A sum of squares for the XY model in a field on a triangle

Each site has a spin ½ with Pauli matrices X, Y, Z, and a string is a product of these. Enclose the lowest eigenvalue E₀ of
  (a) H = −3X₁X₂ − 3X₁X₃ − 3X₂X₃ − Y₁Y₂ − Y₁Y₃ − Y₂Y₃ − 5Z₁ − 5Z₂ − 5Z₃
  (b) H = X₁X₂ + X₁X₃ + X₂X₃ − Y₁Y₂ − Y₁Y₃ − Y₂Y₃ − 5X₁ − 5X₂ − 5X₃
  (c) H = 2X₁X₂ + 2X₁X₃ + 2X₂X₃ + Y₁Y₂ + Y₁Y₃ + Y₂Y₃ − 3Z₁ − 3Z₂ − 3Z₃

Bounds are rounded outwards (lower ones down, upper ones up). Unless stated otherwise, percentages come from the rounded numbers as printed.

(a) Giving each term its own lowest eigenvalue, E₀ ≥ −27. The aim is to write the energy as a constant plus squares A†A, whose means cannot be negative. H is unchanged by the site permutations (1 2 3) and (1 2). Average the ground state over the group that these generate, and write ≃ between operators that then have equal means. Then H ≃ −9X₁X₂ − 3Y₁Y₂ − 15Z₁. In A†A, two strings with real coefficients leave a cross term only if they commute, and a relative factor i reverses that. Take
  A₁ = 6X₂X₃ + 5iX₂Y₃ + 3iY₁X₂Z₃ + iX₁Z₂Y₃ − 2Z₂Z₃
    A₁†A₁ = 75 − 60Z₃ + 36Y₁Y₃ + 24Y₂Y₃ + 12Y₁Y₂ − 4X₁X₃ ≃ 75 − 60Z₁ + 72Y₁Y₂ − 4X₁X₂
  A₂ = 4X₁ − 4X₃ + 3Z₁X₃ − 3X₁Z₃
    A₂² = 50 − 32X₁X₃ − 24Z₃ − 24Z₁ − 18Y₁Y₃ ≃ 50 − 32X₁X₂ − 48Z₁ − 18Y₁Y₂
Let W = A₁†A₁ + 10A₂², and compare it with the energy term by term:
operator | coefficient in W | in 36H
X₁X₂ | −4 + 10·(−32) = −324 | −324
Y₁Y₂ | 72 + 10·(−18) = −108 | −108
Z₁ | −60 + 10·(−48) = −540 | −540
1 | 75 + 10·50 = 575 | 0
So 36H ≃ W − 575. As ⟨W⟩ ≥ 0, E₀ ≥ −575/36 ≥ −15.9723.

For an upper bound, take the state (unnormalized, with Z = 1 on ↑):
  6|↑↑↑⟩ + |↑↓↓⟩ + |↓↑↓⟩ + |↓↓↑⟩ on sites 1, 2 and 3, with ⟨Z₁⟩ = ⟨Z₂⟩ = ⟨Z₃⟩ = 35/39, ⟨X₁X₂⟩ = ⟨X₁X₃⟩ = ⟨X₂X₃⟩ = 14/39, ⟨Y₁Y₂⟩ = ⟨Y₁Y₃⟩ = ⟨Y₂Y₃⟩ = −10/39
This gives ⟨H⟩ = −3·(14/39) − 3·(14/39) − 3·(14/39) + 10/39 + 10/39 + 10/39 − 5·(35/39) − 5·(35/39) − 5·(35/39) = −207/13 ≤ −15.9230.

Hence −15.9723 ≤ E₀ ≤ −15.9230, a gap of 0.31% of the trial energy's depth below the spectrum's mean (at 0). Numerically (uncertified) E₀ ≈ −15.9282, so the lower bound has 89% of the slack. Of the unrounded lower bound's slack in the ground state, in shares rounded to add up, the squares in turn hold 92%, 8%.

(b) Term by term, E₀ ≥ −21. Average as before. Then H ≃ 3X₁X₂ − 3Y₁Y₂ − 15X₁. Take
  A₁ = 2 + 3X₂X₃ − 5X₃ + iY₂Z₃
    A₁†A₁ = 39 + 12X₂X₃ − 20X₃ − 30X₂ − 10Y₂Y₃ ≃ 39 + 12X₁X₂ − 50X₁ − 10Y₁Y₂
Let W = 3A₁†A₁:
operator | in W | in 10H
X₁X₂ | 3·12 = 36 | 30
Y₁Y₂ | 3·(−10) = −30 | −30
X₁ | 3·(−50) = −150 | −150
1 | 3·39 = 117 | 0
So 10H ≃ W − 117 − 6X₁X₂. As ⟨W⟩ ≥ 0 and no string's mean exceeds 1 in size, E₀ ≥ (−117 − 6)/10 = −123/10 = −12.3.

For an upper bound, take the state:
  3|↑↑↑⟩ + 4|↑↑↓⟩ + 4|↑↓↑⟩ + 4|↑↓↓⟩ + 4|↓↑↑⟩ + 4|↓↑↓⟩ + 4|↓↓↑⟩ + 3|↓↓↓⟩ on sites 1, 2 and 3, with ⟨X₁⟩ = ⟨X₂⟩ = ⟨X₃⟩ = ⟨X₁X₂⟩ = ⟨X₁X₃⟩ = ⟨X₂X₃⟩ = 56/57, ⟨Y₁Y₂⟩ = ⟨Y₁Y₃⟩ = ⟨Y₂Y₃⟩ = 8/57
This gives ⟨H⟩ = 56/57 + 56/57 + 56/57 − 8/57 − 8/57 − 8/57 − 5·(56/57) − 5·(56/57) − 5·(56/57) = −232/19 ≤ −12.2105.

Hence −12.3 ≤ E₀ ≤ −12.2105, a gap of 0.73% of the trial energy's depth below the spectrum's mean (at 0). Numerically E₀ ≈ −12.2111, so the lower bound has over 99% of the slack.

(c) Term by term, E₀ ≥ −18. Average as before. Then H ≃ 6X₁X₂ + 3Y₁Y₂ − 9Z₁. Take
  A₁ = 5 + 10X₁X₃ + 2X₂X₃ − 4Z₃ + 10iY₁X₃
    A₁†A₁ = 245 + 100X₁X₃ + 20X₂X₃ − 40Z₃ + 40X₁X₂ − 200Z₁ + 80Y₁Y₃ ≃ 245 + 160X₁X₂ − 240Z₁ + 80Y₁Y₂
Let W = 3A₁†A₁:
operator | in W | in 80H
X₁X₂ | 3·160 = 480 | 480
Y₁Y₂ | 3·80 = 240 | 240
Z₁ | 3·(−240) = −720 | −720
1 | 3·245 = 735 | 0
So 80H ≃ W − 735. Thus E₀ ≥ −147/16 = −9.1875.

For an upper bound, take the state with Z₁ = Z₂ = Z₃ = 1. Only products of the fixed strings have nonzero means, so ⟨X₁X₂⟩ = ⟨X₁X₃⟩ = ⟨X₂X₃⟩ = ⟨Y₁Y₂⟩ = ⟨Y₁Y₃⟩ = ⟨Y₂Y₃⟩ = 0. This gives ⟨H⟩ = −3 − 3 − 3 = −9.

Hence −9.1875 ≤ E₀ ≤ −9, a gap of 2.1% of the trial energy's depth below the spectrum's mean (at 0). Numerically E₀ ≈ −9.1652, so the upper bound has 88% of the slack.